The order of the low levels of He₂H³⁺ (equilateral triangle, R = 1.25 bohr)

Two electrons move in the continuum around fixed nuclei: He(1), He(2) and H form an equilateral triangle of side R, where R = 1.25. In atomic units Ĥ = h₁ + h₂ + 1/r₁₂, with h = −∇²/2 − 2/r_He(1) − 2/r_He(2) − 1/r_H. Energies omit the nuclear repulsion, 2·2/1.25 + 4/1.25 = 6.4. The point group is C2v, with He(1) at (0, 0.63, −0.22), He(2) at (0, −0.63, −0.22) and H at (0, 0, 0.87). Levels are numbered 1¹A₁, 2¹A₁, … in each sector. How much of their order can be proved?

Bounds are rounded outwards (lower ones down, upper ones up). Gaps come from the printed numbers.

The states of h below −0.57 are counted by the eigenvalues above 1 of its Birman–Schwinger kernel. Expanding that in 1950 Sturmians, with a bound on the rest, shows that eigenvalue number 31 is at most 0.966, so there are only 30: 13×a₁ + 7×b₂ + 7×b₁ + 3×a₂. Gaussian orbitals |i⟩ approximate those, and 3×a₁ + 2×b₂ + a₂ + 2×b₁ more allow for correlation. Bounds on their residuals prove h ≥ Σ eᵢ|i⟩⟨i| − 0.57(1 − P), where P projects on all 38. These are the main ones used below, with their radius about the centre of charge, their mean inverse distance from each kind of centre (which shows where they sit) and their e:

orbital | √⟨r²⟩ | ⟨1/r_He(1)⟩ | ⟨1/r_H⟩ | e
1a₁ | 0.860 | 1.50 | 0.95 | −4.866
1b₂ | 1.09 | 1.50 | 0.76 | −3.512
2a₁ | 1.34 | 0.83 | 1.34 | −2.697
1b₁ | 1.53 | 0.76 | 0.69 | −2.273
3a₁ | 2.2 | 0.63 | 0.52 | −1.851
4a₁ | 2.0 | 0.66 | 0.60 | −1.532
2b₂ | 2.3 | 0.59 | 0.58 | −1.495
3b₂ | 2.6 | 0.54 | 0.43 | −1.368
1a₂ | 2.3 | 0.54 | 0.48 | −1.358

Without repulsion a configuration has its bare energy, the sum of its e. A state with an electron outside P is only known to lie above −4.866 − 0.57 = −5.436, a ceiling on every bound from these orbitals. Bazley's projection restores part of the repulsion: by Cauchy–Schwarz, 1/r₁₂ is at least the operator that is (Q r₁₂ Q)⁻¹ on a set Q of configurations and 0 elsewhere, so that replacement lowers every level. Here Q holds all 1444 products, and the true Ĥ in the same space gives upper bounds (21 s). Each gap is relative to the level's distance below the one-electron ion at −4.864.

level | leading configuration (uncertified) | its bare energy | lower | upper | gap
1¹A₁ | (1a₁)² 97% | −4.866 − 4.866 = −9.732 | −8.691 | −8.632 | 1.6%
1³B₂ | 1a₁ 1b₂ 99% | −4.866 − 3.512 = −8.378 | −7.662 | −7.646 | 0.58%
1¹B₂ | 1a₁ 1b₂ 95% | −4.866 − 3.512 = −8.378 | −7.220 | −7.121 | 4.4%
1³A₁ | 1a₁ 2a₁ 98% | −4.866 − 2.697 = −7.563 | −6.905 | −6.877 | 1.4%
2¹A₁ | 1a₁ 2a₁ 94% | −4.866 − 2.697 = −7.563 | −6.768 | −6.695 | 4.0%
1³B₁ | 1a₁ 1b₁ 97% | −4.866 − 2.273 = −7.139 | −6.504 | −6.489 | 0.92%
1¹B₁ | 1a₁ 1b₁ 94% | −4.866 − 2.273 = −7.139 | −6.405 | −6.372 | 2.2%
2³A₁ | 1a₁ 3a₁ 97% | −4.866 − 1.851 = −6.717 | −6.219 | −6.208 | 0.82%
3¹A₁ | 1a₁ 3a₁ 81% | −4.866 − 1.851 = −6.717 | −6.162 | −6.138 | 1.9%
4¹A₁ | (1b₂)² 66% | −3.512 − 3.512 = −7.024 | −6.139 | −6.077 | 5.1%
2³B₂ | 1a₁ 2b₂ 86% | −4.866 − 1.495 = −6.361 | −5.905 | −5.890 | 1.5%
2¹B₂ | 1a₁ 2b₂ 86% | −4.866 − 1.495 = −6.361 | −5.891 | −5.869 | 2.2%
3³A₁ | 1a₁ 4a₁ 92% | −4.866 − 1.532 = −6.398 | −5.878 | −5.853 | 2.5%
5¹A₁ | 1a₁ 4a₁ 65% | −4.866 − 1.532 = −6.398 | −5.829 | −5.776 | 5.8%
3³B₂ | 1a₁ 3b₂ 84% | −4.866 − 1.368 = −6.234 | −5.795 | −5.778 | 1.9%
3¹B₂ | 1a₁ 3b₂ 88% | −4.866 − 1.368 = −6.234 | −5.788 | −5.765 | 2.6%
1³A₂ | 1a₁ 1a₂ 93% | −4.866 − 1.358 = −6.224 | −5.768 | −5.750 | 2.0%
1¹A₂ | 1a₁ 1a₂ 91% | −4.866 − 1.358 = −6.224 | −5.767 | −5.748 | 2.1%

The same calculation puts every other level at −5.739 or above, so exactly 10·1 + 8·3 = 34 states lie lower, counting each level's spin and spatial degeneracy. The proved order is 1¹A₁ < 1³B₂ < 1¹B₂ < 1³A₁ < 2¹A₁ < 1³B₁ < 1¹B₁ < 2³A₁ < {3¹A₁, 4¹A₁} < {2³B₂, 2¹B₂, 3³A₁} < {5¹A₁, 3³B₂, 3¹B₂, 1³A₂, 1¹A₂}, with chains of overlapping enclosures in braces. Within braces, 2³B₂ lies below 3³A₁; 5¹A₁ and 3³B₂ lie below 1³A₂ and 1¹A₂. Repulsion puts 2³A₁ below 4¹A₁, although 1a₁ 3a₁ starts 0.307 above (1b₂)².

Separate Temple–Lehmann bounds with correlated Gaussians narrow 1¹A₁ to [−8.63789982, −8.63789256], 1³B₂ to [−7.64719793, −7.64718833] and 1¹B₂ to [−7.1328932, −7.1328650].

Where one configuration makes up at least half of both a triplet and a singlet of the same symmetry, the best of these enclosures test Hund's rule. The means are those of the pure configuration in each spin:

configuration | levels | ⟨r₁₂⟩ | ⟨1/r₁₂⟩ | singlet − triplet | lower level
1a₁ 1b₂ | 1³B₂, 1¹B₂ | 1.52, 0.983 | 0.747, 1.38 | [0.51429513, 0.51433293] | triplet
1a₁ 2a₁ | 1³A₁, 2¹A₁ | 1.64, 1.38 | 0.705, 0.947 | [0.109, 0.210] | triplet
1a₁ 1b₁ | 1³B₁, 1¹B₁ | 1.72, 1.52 | 0.677, 0.848 | [0.084, 0.132] | triplet
1a₁ 3a₁ | 2³A₁, 3¹A₁ | 2.17, 2.12 | 0.534, 0.647 | [0.046, 0.081] | triplet
1a₁ 2b₂ | 2³B₂, 2¹B₂ | 2.33, 2.31 | 0.513, 0.569 | [−0.001, 0.036] | undecided
1a₁ 4a₁ | 3³A₁, 5¹A₁ | 2.04, 2.01 | 0.586, 0.653 | [0.024, 0.102] | triplet
1a₁ 3b₂ | 3³B₂, 3¹B₂ | 2.51, 2.49 | 0.477, 0.522 | [−0.010, 0.030] | undecided
1a₁ 1a₂ | 1³A₂, 1¹A₂ | 2.31, 2.29 | 0.513, 0.541 | [−0.017, 0.020] | undecided